Weighted clusters for a compass-type model on the octahedral lattice, K = (1, 1)

Spins 1/2 with Pauli matrices σ = (X, Y, Z) sit on the infinite octahedral lattice (corner-sharing octahedra, as the anions of a cubic perovskite). Its 3D cell has three sites (A1, A2, B), and A2(−1,0,0) is A2 shifted by (−1,0,0) cells. Each cell's twelve bonds form two symmetry classes:
class 1, K₁ = 1: x-bonds A1–A2, A1–A2(−1,0,0), A1–A2(0,0,1), A1–A2(−1,0,1) (making sheets)
class 2, K₂ = 1: y-bonds A1–B, A1–B(−1,0,0), A2–B, A2–B(0,0,−1); z-bonds A1–B(0,1,0), A1–B(−1,1,0), A2–B(0,1,0), A2–B(0,1,−1) (making a connected net)
H = Σ K σᵞᵢσᵞⱼ counts each bond once. Here γ is the bond's own axis. Bound the ground-state energy per site, e.

Bounds are rounded outwards (lower ones down, upper ones up). Unless stated otherwise, gaps and percentages come from the printed numbers.

Let k₁, k₂ be the means of ⟨σᵞσᵞ⟩ over each class. Then e = (4/3)k₁ + (8/3)k₂. A symmetry that permutes the bonds' axes permutes X, Y and Z with them, by a rotation that includes time reversal if the permutation is odd. A site's half of its bonds splits by axis into anticommuting sums, with norms (2, 1, 1) at A1 and (2, 2) at B. Their squares add, so e ≥ −(2/3)√(2² + 1² + 1²) − (1/3)√(2² + 2²) ≥ −2.5759.

Any state bounds e from above. These repeat a unit along the given cell vectors, perhaps with commuting or disjoint gates on top, so that interval arithmetic can evaluate them on the infinite lattice.
optimized unit | repeated by | e ≤
three unentangled spins | (1,0,0) (0,1,0) (0,0,1) | −1.6666
three spins with 12 commuting gates exp(−iθSᶻSᶻ), one a bond, in local axes | (1,0,0) (0,1,0) (0,0,1) | −1.7875
one 12-site cluster | (1,1,0) (1,0,−2) (1,−1,0) | −1.7477
one 12-site cluster joined by three 4-site gates | (1,1,0) (1,0,−2) (1,−1,0) | −1.7892

For Anderson's cluster bound, spread one cell's total couplings, 4 for k₁ and 8 for k₂, over the matching terms in a cluster, to make an operator W. Averaged over its symmetry copies, ⟨W⟩ = 3e in the ground state, so e ≥ λ/3 for its lowest eigenvalue λ. The weights can be tuned, and other terms added with weights that cancel over equivalent places, since neither changes that average. These are six of 50 clusters tried with tuned weights, each the best trade-off of bound and simplicity in its size range, except IV, picked as a weaker contrast:
I, a class-2 square with one of its 18 neighbours: A1, B, A1(1,0,0), B(0,1,0), A2
II, A1 with five of its eight neighbours and one further site: A1, A2(−1,0,0), B(−1,0,0), B(−1,1,0), A2(−1,0,1), A1(−1,0,0), A2
III, A1 with its eight neighbours: A1, A2, A2(−1,0,0), A2(0,0,1), A2(−1,0,1), B, B(−1,0,0), B(0,1,0), B(−1,1,0)
IV, B with its eight neighbours: B, A1, A2, A1(1,0,0), A1(0,−1,0), A2(0,−1,0), A2(0,0,1), A1(1,−1,0), A2(0,−1,1)
V, B with its eight neighbours and two further sites: B, A1, A2, A1(1,0,0), A1(0,−1,0), A2(0,−1,0), A2(0,0,1), A1(1,−1,0), A2(0,−1,1), B(0,1,0), B(0,−1,0)
VI, a triangle with nine of its 15 neighbours and one further site: A1, A2, B, B(0,1,0), A1(1,0,0), A2(0,0,1), A1(0,−1,0), A2(0,−1,0), B(0,−1,0), A1(1,−1,0), A2(0,−1,1), B(−1,0,0), B(0,0,−1)

The table has certified lower bounds on e, with the number of free weights in brackets. The gap is from a row's best bound to the best trial state's energy, relative to that energy's magnitude, 1.7892.
cluster | sites | bonds by class | equal weights | tuned weights | added pair terms | added four-site terms | gap | seconds
I | 5 | 2+6 | −2.2340 | −2.1924 (1) | −2.1924 (3) | −2.1924 (5) | 23% | 0.1
II | 7 | 5+8 | −2.1466 | −2.1216 (7) | −2.1132 (19) | −2.1130 (141) | 18% | 2
III | 9 | 4+12 | −2.1550 | −2.1053 (1) | −1.9630 (4) | −1.9630 (6) | 9.7% | 0.4
IV | 9 | 8+8 | −2.3713 | none free | −2.0285 (2) | −2.0167 (5) | 13% | 0.3
V | 11 | 8+16 | −2.0903 | −2.0629 (1) | −2.0184 (6) | −2.0161 (36) | 13% | 2
VI | 13 | 8+20 | −2.0553 | −2.0297 (6) | −1.9905 (36) | not run | 11% | 61
On III, tuned weights close 14% of the gap from −2.1550, added pair terms 39% and added four-site terms none.

Number the sites of VI from 1 to 13. Each row's terms share its weight evenly.
for | terms | equal weight | mean in a ground state of that W | tuned weight
k₁ | 1–2, 7–8 | 1 | −0.509 | 1.9
k₁ | 1–6, 2–5, 7–11, 8–10 | 2 | −0.550 | 2
k₁ | 5–6, 10–11 | 1 | −0.603 | 0.1
k₂ | 1–3, 2–3, 3–7, 3–8 | 1.6 | −0.506 | 2.3
k₂ | 1–4, 2–4, 7–9, 8–9 | 1.6 | −0.458 | 2.5
k₂ | 1–12, 2–13, 7–12, 8–13 | 1.6 | −0.537 | 1.7
k₂ | 3–5, 3–6, 3–10, 3–11 | 1.6 | −0.402 | 1
k₂ | 4–5, 4–6, 9–10, 9–11 | 1.6 | −0.568 | 0.5
Equal weights let k₂ be −0.568 on 4–5 but −0.402 on the equivalent 3–5. Tuning gives these two terms the weights 0.13 and 0.25, and both means become −0.479 in a mixture of the tuned W's lowest states. With these rounded weights, interval Cholesky factorization proves W ≥ −6.0894, so e ≥ −2.0298. The table's −2.0297 comes from a separate certificate, with the weights tuned to seven decimals.

That optimum still tells apart operators that the lattice makes equivalent. Added terms equalize the sets (a) and (b) in turn, each the best of up to four tried, using six of the 30 further free weights.
set | added terms | mean just before its turn | weight
(a) | Y₁Y₂, Z₇Z₈ | 0.505 | 0.793
(a) | Y₇Y₈, Z₁Z₂ | 0.456 | −1.012
(a) | Y₁Y₆, Y₂Y₅, Z₇Z₁₁, Z₈Z₁₀ | 0.522 | 2.334
(a) | Y₇Y₁₁, Y₈Y₁₀, Z₁Z₆, Z₂Z₅ | 0.462 | −2.288
(a) | Y₅Y₆, Z₁₀Z₁₁ | 0.519 | 0.384
(a) | Y₁₀Y₁₁, Z₅Z₆ | 0.457 | −0.211
(b) | Y₁Y₅, Y₂Y₆, Z₇Z₁₀, Z₈Z₁₁ | 0.188 | −0.232
(b) | Y₇Y₁₀, Y₈Y₁₁, Z₁Z₅, Z₂Z₆ | 0.278 | 0.232
The eight earlier weights are now 1.833, 2.114, 0.053, 3.635, 1.04, 1.657, 2.042, −0.374. With this rounding, W ≥ −5.9732, so e ≥ −1.9911, a gain of 0.0387. With unrounded weights, the two steps bring 90% and 10% of the gain. The table's −1.9905 comes from a separate certificate, with all 36 free weights tuned to seven decimals.

The best lower bound is the table's entry for III with added pair terms, whose certificate isn't printed. So −1.9630 ≤ e ≤ −1.7892, which is 0.1226 to 0.2964 below the unentangled state's −1.6666. Diagonalizing 12 sites with periods (1,1,1) (1,1,−1) (1,−1,1) gives an uncertified −1.8543.
uncertified mean | optimum of cluster III | best trial state | difference × coefficient in e
k₁ | −0.6065 | −0.7020 | −0.1273
k₂ | −0.4329 | −0.3200 | 0.3011
The last column adds up to 0.1738, which is cluster III's gap.

Retuning cluster V, without added terms, at other values of K₂ gives these bounds, beside its uncertified means:
K₂ | e ≥ | k₁ | k₂
0.25 | −1.3766 | −0.97 | −0.13
0.5 | −1.5179 | −0.85 | −0.29
0.75 | −1.7578 | −0.69 | −0.42
1.25 | −2.4030 | −0.48 | −0.53
1.5 | −2.7625 | −0.42 | −0.55
2 | −3.5122 | −0.35 | −0.57
Used as a trial state at another K₂, the original ground state has energy e + ((8/3)k₂)(K₂ − 1), which can't be below that row's bound. Since e ≤ −1.7892, K₂ = 2 gives k₂ ≥ (−3.5122 + 1.7892)/(8/3) ≥ −0.647 and K₂ = 0.25 gives k₂ ≤ (−1.3766 + 1.7892)/(−2) ≤ −0.206.